Sturmian bounds for He₂H₃⁶⁺ as a trigonal bipyramid

Nuclei 1–3 (charge 1) are at height z = 0, 0.9 from the z axis, at azimuths 0°, 120° and 240°; nucleus 4 (charge 2) is at (0,0,1.5); nucleus 5 (charge 2) is at (0,0,−1.5). They are held fixed. An electron in ℝ³, at distances r₁, …, r₅ from them, has H = −½Δ − 1/r₁ − 1/r₂ − 1/r₃ − 2/r₄ − 2/r₅ in atomic units. We enclose its ground energy E.

Bounds are rounded outwards (lower ones down, upper ones up), and the ratios Mv/v up for E's lower bound and down for its upper one. Gaps and percentages of −E come from the printed bounds.

The point group D₃h makes the sites within {1–3} and {4,5} equivalent. The table gives the distances Rᵢⱼ, the potential of the other charges Zⱼ, and ⟨H⟩ (rounded up) in each nucleus's own 1s orbital. Distances, overlaps and matrices are shown rounded, but used unrounded.
site | to 1 | to 2 | to 3 | to 4 | to 5 | Σ Zⱼ/Rᵢⱼ | 1s energy
1 | 0 | 1.56 | 1.56 | 1.75 | 1.75 | 3.57 | −3.73
4 | 1.75 | 1.75 | 1.75 | 0 | 3 | 2.38 | −4.37
Site 4 gives E ≤ −4.37, and merging all 7 units of charge gives E ≥ −24.5.

In the inner product of −½Δ + k²/2, k/rᵢ = Σₙ Pᵢₙ/n, where Pᵢₙ projects on the n² Sturmians of shell n about site i (hydrogen orbitals, all with exponent k). So H ≥ −k²/2 exactly when K = Σ ZᵢPᵢₙ/n is at most k (Birman–Schwinger). Past shell N, replacing 1/n by 1/(N+1) raises K and gives a lower bound on E, while replacing it by 0 gives an upper bound. As Σₙ Pᵢₙ = 1, either leaves a finite matrix.

For N = 1, K ≤ 3.5 + ½Σ ZᵢPᵢ₁, and that sum's nonzero eigenvalues are those of Mᵢⱼ = S(Rᵢⱼ)Zⱼ, with the overlap S(R) = (1+kR)e^(−kR). For a positive v, the top one lies between the least and greatest (Mv)ᵢ/vᵢ (Collatz–Wielandt). At k = 4.6, S(1.56) = 0.0063, S(1.75) = 0.0029 and the rest are under 0.0005. With v = 1 the greatest ratio is 2.009. So K ≤ 3.5 + 2.009/2 ≤ 4.6, and E ≥ −10.58.
For the upper bound, K ≥ Σ ZᵢPᵢ₁. At k = 2.15, S(1.56) = 0.152, S(1.75) = 0.111 and S(3) = 0.012. Here are M, with its columns summed over equivalent sites, and a v:
M | 1–3 | 4,5 | v | Mv/v
1 | 1.305 | 0.443 | 1 | 2.190
4 | 0.332 | 2.024 | 2 | 2.189
So K reaches 2.189 ≥ 2.15, and E ≤ −2.31125.

For N = 2, K ≤ 7/3 + Σ Zᵢ(2Pᵢ₁/3 + Pᵢ₂/6). The ground state is positive, hence symmetric, which leaves 6 functions: the 1s, the 2s and the 2p that points away from the centroid, each summed over equivalent sites and divided by the root of their number. With w = kR, overlaps along a bond are e^(−w) times −2w²/3 (1s, 2s), 1+w−2w²/3+w³/3 (2s, 2s), 2w(1+w)/3 (1s, facing 2p), w(1+w−w²)/3 (2s, facing 2p), 1+w−w³/3 (parallel 2pσ) and 1+w+w²/3 (2pπ). At k = 3.7, let G be the Gram matrix, and d be 3.7 − 7/3 divided by 2Zᵢ/3 or Zᵢ/6. Then G ≤ diag(d) proves K ≤ k.
G | 1s on 1–3 | 2s on 1–3 | 2p on 1–3 | 1s on 4,5 | 2s on 4,5 | 2p on 4,5 | d
1s on 1–3 | 1.042 | −0.139 | −0.141 | 0.028 | −0.106 | −0.105 | 2.05
2s on 1–3 | −0.139 | 1.304 | 0.276 | −0.106 | 0.265 | 0.241 | 8.2
2p on 1–3 | −0.141 | 0.276 | 1.296 | −0.063 | 0.145 | 0.174 | 8.2
1s on 4,5 | 0.028 | −0.106 | −0.063 | 1.000 | −0.001 | −0.001 | 1.025
2s on 4,5 | −0.106 | 0.265 | 0.145 | −0.001 | 1.006 | 0.006 | 4.1
2p on 4,5 | −0.105 | 0.241 | 0.174 | −0.001 | 0.006 | 1.007 | 4.1
diag(d) − G has the positive pivots 1.01, 6.88, 6.87, 0.0215, 3.06 and 3.06, so E ≥ −6.845.

More shells, with k tuned, give these bounds in interval arithmetic. Only functions invariant under D₃h are needed, as the ground state is positive.
N | functions | tail 7/(N+1) | lower | upper | gap/(−E) | time
1 | 2 | 7/2 | −10.2 | −2.3 | 165% | 20 ms
2 | 6 | 7/3 | −6.75 | −3.21 | 74% | 10 ms
3 | 13 | 7/4 | −5.47 | −4.07 | 29% | 10 ms
4 | 24 | 7/5 | −5.05 | −4.51 | 11% | 20 ms
6 | 61 | 1 | −4.86 | −4.69 | 3.6% | 30 ms
8 | 124 | 7/9 | −4.814 | −4.742 | 1.5% | 40 ms
12 | 353 | 7/13 | −4.794 | −4.770 | 0.50% | 0.1 s
16 | 765 | 7/17 | −4.790 | −4.778 | 0.25% | 0.7 s
20 | 1413 | 1/3 | −4.7872 | −4.7809 | 0.13% | 2.2 s
From N = 12 to 20 the gap falls like N^−2.6. The upper bound passes site 4's −4.37 by N = 4. An uncertified Ritz calculation in 269 Gaussians gives −4.7847.

A cut only misprices the weight beyond it. Here, uncertified, are the N = 20 trial state's weights ⟨Pᵢₙ⟩ in percent, the Gaussians' ⟨1/rᵢ⟩ = −∂E/∂Zᵢ, and the same derivative of the N = 2 lower bound.
site | n=1 | 2 | 3 | 4 | 5 | n>5 | ⟨1/rᵢ⟩ | at N=2
1 | 11.4 | 26.6 | 32.2 | 16.6 | 4.1 | 9.1 | 0.814 | 1.22
4 | 24.7 | 14.7 | 17.3 | 17.6 | 10.7 | 15.0 | 0.915 | 2.41
So ⟨−½Δ⟩ ≈ −4.785 + 3×0.814 + 4×0.915 ≈ 1.3. Cutting only some sites from 16 shells to 2 drops the lower bound from −4.790 to −5.466 for {4,5} (14% of −E) and −5.323 for {1–3} (11%).

Multiplying every length by t, at N = 16, with the nuclear repulsion U ≥ 10.11/t:
t | E | gap/(−E) | E + U at least
0.25 | [−12.0921, −12.0896] | 0.021% | 28.3
0.5 | [−7.8662, −7.8626] | 0.046% | 12.3
0.75 | [−5.9060, −5.9002] | 0.098% | 7.57
1 | [−4.790, −4.778] | 0.25% | 5.32
1.25 | [−4.102, −4.078] | 0.59% | 3.98
1.5 | [−3.680, −3.634] | 1.3% | 3.06
2 | [−3.245, −3.147] | 3.1% | 1.81
E rises with t (Lieb–Simon), so each row's lower bound holds out to the next, starting from −24.5 at t = 0. That keeps E + U above He⁺'s −2 for all t ≤ 2.